The curvature of the energy in N for the spin-1/2 XXZ model on a graph of five sites and seven bonds

The bonds ⟨ij⟩ are 1–2, 1–3, 1–4, 2–5, 3–4, 3–5, 4–5. H = Σ J [Δ SᵢᶻSⱼᶻ − SᵢˣSⱼˣ − SᵢʸSⱼʸ], in the sector whose total Sᶻ is N below its maximum. With E(N) the lowest eigenvalue, is G = E(N + 1) + E(N − 1) − 2E(N) positive?
  (a) N = 2; J = 16 on 3–4, 8 on 1–2, 2–5 and 4 elsewhere; Δ = −2
  (b) N = 2; J = 8 on 1–2, 2–5 and 4 elsewhere; Δ = 1

Bounds are rounded outwards (lower ones down, upper ones up). Percentages come from the rounded numbers as printed.

(a) Take N = 1. No off-diagonal element is positive, so by Perron–Frobenius some ground state is nonnegative and has every symmetry. Up to the site permutations (1 5) and (3 4), the amplitudes (with their weights) are ψ₁ on ↓↑↑↑↑ (2), ψ₂ on ↑↓↑↑↑ (1), ψ₃ on ↑↑↓↑↑ (2). The weight w counts the configurations that share an amplitude. H is symmetric for the squared norm Σ wψ², and ⟨H⟩ = Σ wψ(Hψ)/Σ wψ². On the amplitudes, H acts as
  (Hψ)₁ = −8ψ₁ − 4ψ₂ − 4ψ₃
  (Hψ)₂ = −8ψ₁ − 8ψ₂
  (Hψ)₃ = −4ψ₁ − 8ψ₃
For any positive ψ, the lowest level is a weighted average of the entry-by-entry ratios Hψ/ψ, as the overlap of ψ with that nonnegative ground state shows. So the least ratio is a lower bound (Barta), while ⟨H⟩ is an upper bound. ψ = (26, 30, 15) gives Hψ = (−388, −448, −224), with ratios of about −14.92, −14.93, −14.93. The least gives E(1) ≥ −224/15 ≥ −14.9334, and ⟨H⟩ = (−20176 − 13440 − 6720)/(1352 + 900 + 450) ≤ −14.9282.

Take N = 2. The amplitudes (with their weights) are ψ₁ on ↓↓↑↑↑ (2), ψ₂ on ↓↑↓↑↑ (4), ψ₃ on ↓↑↑↑↓ (1), ψ₄ on ↑↓↓↑↑ (2), ψ₅ on ↑↑↓↓↑ (1). Now
  (Hψ)₁ = −8ψ₁ − 4ψ₃ − 4ψ₄
  (Hψ)₂ = −2ψ₃ − 4ψ₄ − 2ψ₅
  (Hψ)₃ = −8ψ₁ − 8ψ₂ + 8ψ₃
  (Hψ)₄ = −4ψ₁ − 8ψ₂ + 8ψ₄
  (Hψ)₅ = −8ψ₂ − 8ψ₅
ψ = (29, 10, 16, 10, 22) gives Hψ = (−336, −116, −184, −116, −256), with ratios of about −11.59, −11.6, −11.5, −11.6, −11.64. The least gives E(2) ≥ −128/11 ≥ −11.6364, and ⟨H⟩ = (−19488 − 4640 − 2944 − 2320 − 5632)/(1682 + 400 + 256 + 200 + 484) ≤ −11.5896.

Take N = 3. The amplitudes (with their weights) are ψ₁ on ↓↓↓↑↑ (4), ψ₂ on ↓↓↑↑↓ (1), ψ₃ on ↓↑↓↓↑ (2), ψ₄ on ↓↑↓↑↓ (2), ψ₅ on ↑↓↓↓↑ (1). Now
  (Hψ)₁ = −2ψ₂ − 4ψ₄ − 2ψ₅
  (Hψ)₂ = −8ψ₁ − 8ψ₂
  (Hψ)₃ = −8ψ₃ − 4ψ₄ − 4ψ₅
  (Hψ)₄ = −8ψ₁ − 4ψ₃ + 8ψ₄
  (Hψ)₅ = −8ψ₁ − 8ψ₃ + 8ψ₅
ψ = (10, 22, 29, 10, 16) gives Hψ = (−116, −256, −336, −116, −184), with ratios of about −11.6, −11.64, −11.59, −11.6, −11.5. The least gives E(3) ≥ −128/11 ≥ −11.6364, and ⟨H⟩ = (−4640 − 5632 − 19488 − 2320 − 2944)/(400 + 484 + 1682 + 200 + 256) ≤ −11.5896.

Hence G ≥ −11.6364 − 14.9334 − 2·(−11.5896) = −3.3906 and G ≤ −11.5896 − 14.9282 − 2·(−11.6364) = −3.245, a range of 4.4% of the uncertified numerical value −3.338. So G < 0, and N = 2 minimizes E − μN at no chemical potential μ.

(b) Take N = 1. Up to the site permutations (1 5) and (3 4), the amplitudes (with their weights) are ψ₁ on ↓↑↑↑↑ (2), ψ₂ on ↑↓↑↑↑ (1), ψ₃ on ↑↑↓↑↑ (2). Now
  (Hψ)₁ = ψ₁ − 4ψ₂ − 4ψ₃
  (Hψ)₂ = −8ψ₁ + ψ₂
  (Hψ)₃ = −4ψ₁ + ψ₃
ψ = (26, 30, 15) gives Hψ = (−154, −178, −89), with ratios of about −5.92, −5.93, −5.93. The least gives E(1) ≥ −89/15 ≥ −5.9334, and ⟨H⟩ = (−8008 − 5340 − 2670)/(1352 + 900 + 450) = −8009/1351 ≤ −5.9282.

Take N = 2. The amplitudes (with their weights) are ψ₁ on ↓↓↑↑↑ (2), ψ₂ on ↓↑↓↑↑ (4), ψ₃ on ↓↑↑↑↓ (1), ψ₄ on ↑↓↓↑↑ (2), ψ₅ on ↑↑↓↓↑ (1). Now
  (Hψ)₁ = ψ₁ − 4ψ₃ − 4ψ₄
  (Hψ)₂ = −3ψ₂ − 2ψ₃ − 4ψ₄ − 2ψ₅
  (Hψ)₃ = −8ψ₁ − 8ψ₂ − 7ψ₃
  (Hψ)₄ = −4ψ₁ − 8ψ₂ − 7ψ₄
  (Hψ)₅ = −8ψ₂ + ψ₅
ψ = (15, 16, 33, 25, 9) gives Hψ = (−217, −232, −479, −363, −119), with ratios of about −14.47, −14.5, −14.52, −14.52, −13.22. The least gives E(2) ≥ −14.52, and ⟨H⟩ = (−6510 − 14848 − 15807 − 18150 − 1071)/(450 + 1024 + 1089 + 1250 + 81) = −2563/177 ≤ −14.4802.

Take N = 3. The amplitudes (with their weights) are ψ₁ on ↓↓↓↑↑ (4), ψ₂ on ↓↓↑↑↓ (1), ψ₃ on ↓↑↓↓↑ (2), ψ₄ on ↓↑↓↑↓ (2), ψ₅ on ↑↓↓↓↑ (1). Now
  (Hψ)₁ = −3ψ₁ − 2ψ₂ − 4ψ₄ − 2ψ₅
  (Hψ)₂ = −8ψ₁ + ψ₂
  (Hψ)₃ = ψ₃ − 4ψ₄ − 4ψ₅
  (Hψ)₄ = −8ψ₁ − 4ψ₃ − 7ψ₄
  (Hψ)₅ = −8ψ₁ − 8ψ₃ − 7ψ₅
ψ = (16, 9, 15, 25, 33) gives Hψ = (−232, −119, −217, −363, −479), with ratios of about −14.5, −13.22, −14.47, −14.52, −14.52. The least gives E(3) ≥ −14.52, and ⟨H⟩ = (−14848 − 1071 − 6510 − 18150 − 15807)/(1024 + 81 + 450 + 1250 + 1089) = −2563/177 ≤ −14.4802.

Hence G ≥ −14.52 − 5.9334 − 2·(−14.4802) = 8.507 and G ≤ −14.4802 − 5.9282 − 2·(−14.52) = 8.6316, a range of 1.5% of the numerical value 8.554. So G > 0, and at any chemical potential μ strictly between −8.5468 and −0.0398, E − μN is lower at N = 2 than at 1 or 3.